The order of the low levels of BeH₃⁵⁺ (line, R = 2.5 bohr)

Two electrons move in the continuum around fixed nuclei: H(1), Be, H(2) and H(3) lie on a line in that order, with spacing R, where R = 2.5. In atomic units Ĥ = h₁ + h₂ + 1/r₁₂, with h = −∇²/2 − 1/r_H(1) − 4/r_Be − 1/r_H(2) − 1/r_H(3). Energies omit the nuclear repulsion, 1/2.5 + 2·4/2.5 + 1/5 + 4/5 + 1/7.5 ≈ 4.733. The point group is C∞v, of whose rotations about the z axis only multiples of 45° are used to sort the states. Levels are numbered 1¹Σ⁺, 2¹Σ⁺, … in each sector. How much of their order can be proved?

Bounds are rounded outwards (lower ones down, upper ones up). Gaps come from the printed numbers.

The states of h below −1.58 are counted by the eigenvalues above 1 of its Birman–Schwinger kernel. Expanding that in 1540 Sturmians, with a bound on the rest, shows that eigenvalue number 16 is at most 0.958, so there are only 15: 7×σ + 3×π + δ. Gaussian orbitals |i⟩ approximate those, and 7×σ + 3×π + δ more allow for correlation. Bounds on their residuals prove h ≥ Σ eᵢ|i⟩⟨i| − 1.58(1 − P), where P projects on all 30. These are the main ones used below, with their radius about the centre of charge, their mean inverse distance from each kind of centre (which shows where they sit) and their e:

orbital | √⟨r²⟩ | ⟨1/r_H(1)⟩ | ⟨1/r_Be⟩ | ⟨1/r_H(2)⟩ | ⟨1/r_H(3)⟩ | e
1σ | 0.835 | 0.40 | 4.00 | 0.40 | 0.20 | −9.003
2σ | 1.39 | 0.35 | 0.91 | 0.64 | 0.24 | −3.146
3σ | 2.03 | 0.57 | 0.96 | 0.34 | 0.18 | −3.026
1π | 1.50 | 0.38 | 1.02 | 0.38 | 0.20 | −2.954
4σ | 2.3 | 0.25 | 0.55 | 1.05 | 0.39 | −2.359
5σ | 3.1 | 1.07 | 0.56 | 0.27 | 0.17 | −2.129

Without repulsion a configuration has its bare energy, the sum of its e. A state with an electron outside P is only known to lie above −9.003 − 1.58 = −10.583, a ceiling on every bound from these orbitals. Bazley's projection restores part of the repulsion: by Cauchy–Schwarz, 1/r₁₂ is at least the operator that is (Q r₁₂ Q)⁻¹ on a set Q of configurations and 0 elsewhere, so that replacement lowers every level. Here Q holds all 900 products, and the true Ĥ in the same space gives upper bounds (23 s). Each gap is relative to the level's distance below the one-electron ion at −9.000.

level | leading configuration (uncertified) | its bare energy | lower | upper | gap
1¹Σ⁺ | (1σ)² 98% | −9.003 − 9.003 = −18.006 | −15.817 | −15.647 | 2.6%
1³Σ⁺ | 1σ 2σ 78% | −9.003 − 3.146 = −12.149 | −11.449 | −11.441 | 0.33%
2¹Σ⁺ | 1σ 2σ 78% | −9.003 − 3.146 = −12.149 | −11.406 | −11.390 | 0.67%
2³Σ⁺ | 1σ 3σ 82% | −9.003 − 3.026 = −12.029 | −11.324 | −11.315 | 0.39%
3¹Σ⁺ | 1σ 3σ 82% | −9.003 − 3.026 = −12.029 | −11.259 | −11.237 | 0.98%
1³Π | 1σ 1π 95% | −9.003 − 2.954 = −11.957 | −11.116 | −11.104 | 0.57%
1¹Π | 1σ 1π 91% | −9.003 − 2.954 = −11.957 | −11.053 | −11.031 | 1.1%
3³Σ⁺ | 1σ 4σ 83% | −9.003 − 2.359 = −11.362 | −10.882 | −10.869 | 0.70%
4¹Σ⁺ | 1σ 4σ 72% | −9.003 − 2.359 = −11.362 | −10.840 | −10.817 | 1.3%
4³Σ⁺ | 1σ 5σ 82% | −9.003 − 2.129 = −11.132 | −10.639 | −10.613 | 1.6%

The same calculation puts every other level at −10.612 or above, so exactly 4·1 + 1·2 + 4·3 + 1·6 = 24 states lie lower, counting each level's spin and spatial degeneracy. The proved order is 1¹Σ⁺ < 1³Σ⁺ < 2¹Σ⁺ < 2³Σ⁺ < 3¹Σ⁺ < 1³Π < 1¹Π < 3³Σ⁺ < 4¹Σ⁺ < 4³Σ⁺.

Separate Temple–Lehmann bounds with correlated Gaussians narrow 1¹Σ⁺ to [−15.65576274, −15.65575721], 1³Σ⁺ to [−11.44353, −11.44186], 2¹Σ⁺ to [−11.39191, −11.39113], 3¹Σ⁺ to [−11.24041, −11.23948] and 1³Π to [−11.106673, −11.106075].

Where one configuration makes up at least half of both a triplet and a singlet of the same symmetry, the best of these enclosures test Hund's rule. The means are those of the pure configuration in each spin:

configuration | levels | ⟨r₁₂⟩ | ⟨1/r₁₂⟩ | singlet − triplet | lower level
1σ 2σ | 1³Σ⁺, 2¹Σ⁺ | 1.51, 1.46 | 0.815, 0.931 | [0.04995, 0.05240] | triplet
1σ 3σ | 2³Σ⁺, 3¹Σ⁺ | 1.58, 1.56 | 0.752, 0.908 | [0.07459, 0.08452] | triplet
1σ 1π | 1³Π, 1¹Π | 1.32, 1.25 | 0.919, 1.06 | [0.053075, 0.075673] | triplet
1σ 4σ | 3³Σ⁺, 4¹Σ⁺ | 2.58, 2.57 | 0.491, 0.541 | [0.029, 0.065] | triplet